Weighted clusters for the transverse-field Ising antiferromagnet on the breathing pyrochlore lattice, J = (1, 0.5), h = 1.2

Spins 1/2 with Pauli matrices X, Y, Z sit on the infinite breathing pyrochlore lattice. Its 3D cell has four sites (A1 to A4), and A2(0,0,1) is A2 shifted by (0,0,1) cells. Each cell's twelve bonds form two symmetry classes:
class 1, J₁ = 1: A1–A2, A1–A3, A1–A4, A2–A3, A2–A4, A3–A4 (making tetrahedra)
class 2, J₂ = 0.5: A1–A2(0,0,1), A1–A3(0,−1,0), A1–A4(−1,0,0), A2–A3(0,−1,−1), A2–A4(−1,0,−1), A3–A4(−1,1,0) (making tetrahedra)
H = Σ J ZᵢZⱼ − h Σ Xᵢ counts each bond once, with h = 1.2. Bound the ground-state energy per site, e.

Bounds are rounded outwards (lower ones down, upper ones up). Unless stated otherwise, gaps and percentages come from the printed numbers.

Let z₁, z₂ be the means of ⟨ZZ⟩ over each class and x that of ⟨X⟩ over the sites. Then e = 1.5 z₁ + 0.75 z₂ − 1.2 x. A site's X term anticommutes with its half of its bonds, of norm 2.25. Their squares add, so e ≥ −√(1.2² + 2.25²) ≥ −2.5500.

Any state bounds e from above. These repeat a unit along the given cell vectors, perhaps with commuting or disjoint gates on top, so that interval arithmetic can evaluate them on the infinite lattice.
optimized unit | repeated by | e ≤
four unentangled spins | (1,0,0) (0,1,0) (0,0,1) | −1.23 + 10⁻⁶
four spins with 12 commuting gates exp(−iθSᶻSᶻ), one a bond, in local axes | (1,0,0) (0,1,0) (0,0,1) | −1.4119
one 16-site cluster | (1,1,1) (1,−1,1) (1,−1,−1) | −1.3911
one 16-site cluster joined by four 4-site gates | (1,1,1) (1,−1,1) (1,−1,−1) | −1.4206

For Anderson's cluster bound, spread one cell's total couplings, 6 for z₁, 3 for z₂ and −4.8 for x, over the matching terms in a cluster, to make an operator W. Averaged over its symmetry copies, ⟨W⟩ = 4e in the ground state, so e ≥ λ/4 for its lowest eigenvalue λ. The weights can be tuned, and other terms added with weights that cancel over equivalent places, since neither changes that average. These are six of 46 clusters tried with tuned weights, each the best trade-off of bound and simplicity in its size range, except V, picked as a weaker contrast:
I, a class-1 triangle with two of its ten neighbours: A1, A2, A4, A1(0,0,−1), A4(−1,0,−1)
II, A1 with its six neighbours: A1, A2, A3, A4, A2(0,0,1), A3(0,−1,0), A4(−1,0,0)
III, A1 with its six neighbours and two further sites: A1, A2, A3, A4, A2(0,0,1), A3(0,−1,0), A4(−1,0,0), A3(0,−1,−1), A4(−1,0,−1)
IV, a class-1 bond with its eight neighbours: A1, A2, A3, A4, A1(0,0,−1), A2(0,0,1), A3(0,−1,0), A4(−1,0,0), A3(0,−1,−1), A4(−1,0,−1)
V, A1 with its six neighbours and three further sites: A1, A2, A3, A4, A2(0,0,1), A3(0,−1,0), A4(−1,0,0), A1(1,0,0), A1(0,1,0), A1(0,0,−1)
VI, A1 with three of its six neighbours and nine further sites: A1, A2, A3, A4, A1(1,0,0), A1(0,1,0), A1(0,0,−1), A2(1,0,1), A2(0,1,1), A3(1,−1,0), A3(0,−1,−1), A4(−1,1,0), A4(−1,0,−1)

The table has certified lower bounds on e, with the number of free weights in brackets. The gap is from a row's best bound to the best trial state's energy, relative to that energy's magnitude, 1.4206.
cluster | sites | bonds by class | equal weights | tuned weights | added pair terms | added three-site terms | gap | seconds
I | 5 | 3+3 | −1.6526 | −1.6030 (4) | −1.5852 (8) | −1.5847 (12) | 12% | 0.2
II | 7 | 6+6 | −1.5049 | −1.4600 (4) | −1.4411 (8) | −1.4406 (18) | 1.4% | 0.4
III | 9 | 6+9 | −1.5309 | −1.4559 (13) | −1.4409 (47) | −1.4400 (229) | 1.4% | 32
IV | 10 | 6+12 | −1.5287 | −1.4466 (8) | −1.4352 (27) | −1.4343 (111) | 0.96% | 22
V | 10 | 6+9 | −1.5650 | −1.4569 (6) | −1.4410 (18) | −1.4403 (63) | 1.4% | 12
VI | 13 | 6+18 | −1.5522 | −1.4404 (7) | −1.4345 (30) | not run | 0.98% | 53
On IV, tuned weights close 76% of the gap from −1.5287, added pair terms 11% and added three-site terms 0.83%.

Number the sites of IV from 1 to 10. Each row's terms share its weight evenly.
for | terms | equal weight | mean in a ground state of that W | tuned weight
z₁ | 1–2 | 1 | −0.254 | 1.37
z₁ | 1–3, 1–4, 2–3, 2–4 | 4 | −0.248 | 3.99
z₁ | 3–4 | 1 | −0.244 | 0.64
z₂ | 1–6, 2–5 | 0.5 | −0.160 | 0.8
z₂ | 1–7, 1–8, 2–9, 2–10 | 1 | −0.160 | 1.6
z₂ | 5–9, 5–10, 6–7, 6–8 | 1 | −0.133 | 0.4
z₂ | 7–8, 9–10 | 0.5 | −0.133 | 0.2
x | 1, 2 | −0.96 | 0.732 | −4.1
x | 3, 4 | −0.96 | 0.769 | −0.68
x | 5, 6 | −0.96 | 0.953 | −0.01
x | 7, 8, 9, 10 | −1.92 | 0.953 | −0.01
Equal weights let x be 0.732 on site 1 but 0.953 on the equivalent site 7. Tuning gives these two terms the weights −2.1 and −0.0025, and both means become 0.872 in a mixture of the tuned W's lowest states. With these rounded weights, interval Cholesky factorization proves W ≥ −5.7869, so e ≥ −1.4468. The table's −1.4466 comes from a separate certificate, with the weights tuned to seven decimals.

That optimum still tells apart operators that the lattice makes equivalent. Added terms equalize the sets (a), (b) and (c) in turn, each the best of up to four tried, using five of the 19 further free weights.
set | added terms | mean just before its turn | weight
(a) | Y₁Y₂ | 0.224 | −0.399
(a) | Y₁Y₃, Y₁Y₄, Y₂Y₃, Y₂Y₄ | 0.238 | 0.121
(a) | Y₃Y₄ | 0.332 | 0.278
(b) | Y₁Y₉, Y₁Y₁₀, Y₂Y₇, Y₂Y₈ | −0.002 | 0.18
(b) | Y₃Y₅, Y₄Y₅, Y₃Y₆, Y₄Y₆ | −0.081 | −0.09
(b) | Y₃Y₈, Y₃Y₁₀, Y₄Y₇, Y₄Y₉ | −0.081 | −0.09
(c) | Y₂Y₆, Y₁Y₅ | −0.011 | 0.09
(c) | Y₃Y₇, Y₄Y₈, Y₃Y₉, Y₄Y₁₀ | −0.115 | −0.09
The eleven earlier weights are now 1.026, 4.043, 0.931, 0.808, 1.617, 0.383, 0.192, −3.903, −0.805, −0.031, −0.061. With this rounding, W ≥ −5.7526, so e ≥ −1.4382, a gain of 0.0086. With unrounded weights, the three steps bring 64%, 22% and 14% of the gain. The table's −1.4352 comes from a separate certificate, with all 27 free weights tuned to seven decimals.

The best lower bound is the table's entry for IV with added three-site terms, whose certificate isn't printed. So −1.4343 ≤ e ≤ −1.4206, which is 0.1906 to 0.2043 below the unentangled state's −1.23. Diagonalizing 16 sites with periods (1,1,1) (1,−1,1) (1,−1,−1) gives an uncertified −1.4339.
uncertified mean | optimum of cluster IV | best trial state | difference × coefficient in e
z₁ | −0.1827 | −0.1729 | 0.0147
z₂ | −0.1422 | −0.1197 | 0.0169
x | 0.8779 | 0.8930 | −0.0181
The last column adds up to 0.0135, which differs from cluster IV's gap of 0.0137 owing to rounding.

Retuning cluster IV, without added terms, at other values of h gives these bounds, beside its uncertified means:
h | e ≥ | z₁ | z₂ | x
0.45 | −0.8710 | −0.28 | −0.28 | 0.56
0.7 | −1.0366 | −0.23 | −0.22 | 0.74
0.95 | −1.2338 | −0.21 | −0.19 | 0.83
1.45 | −1.6684 | −0.17 | −0.14 | 0.90
1.7 | −1.8961 | −0.16 | −0.13 | 0.92
2.2 | −2.3629 | −0.14 | −0.11 | 0.94
Used as a trial state at another h, the original ground state has energy e + (−x)(h − 1.2), which can't be below that row's bound. Since e ≤ −1.4206, h = 2.2 gives x ≤ (−2.3629 + 1.4206)/(−1) ≤ 0.943 and h = 0.7 gives x ≥ (−1.0366 + 1.4206)/0.5 ≥ 0.768.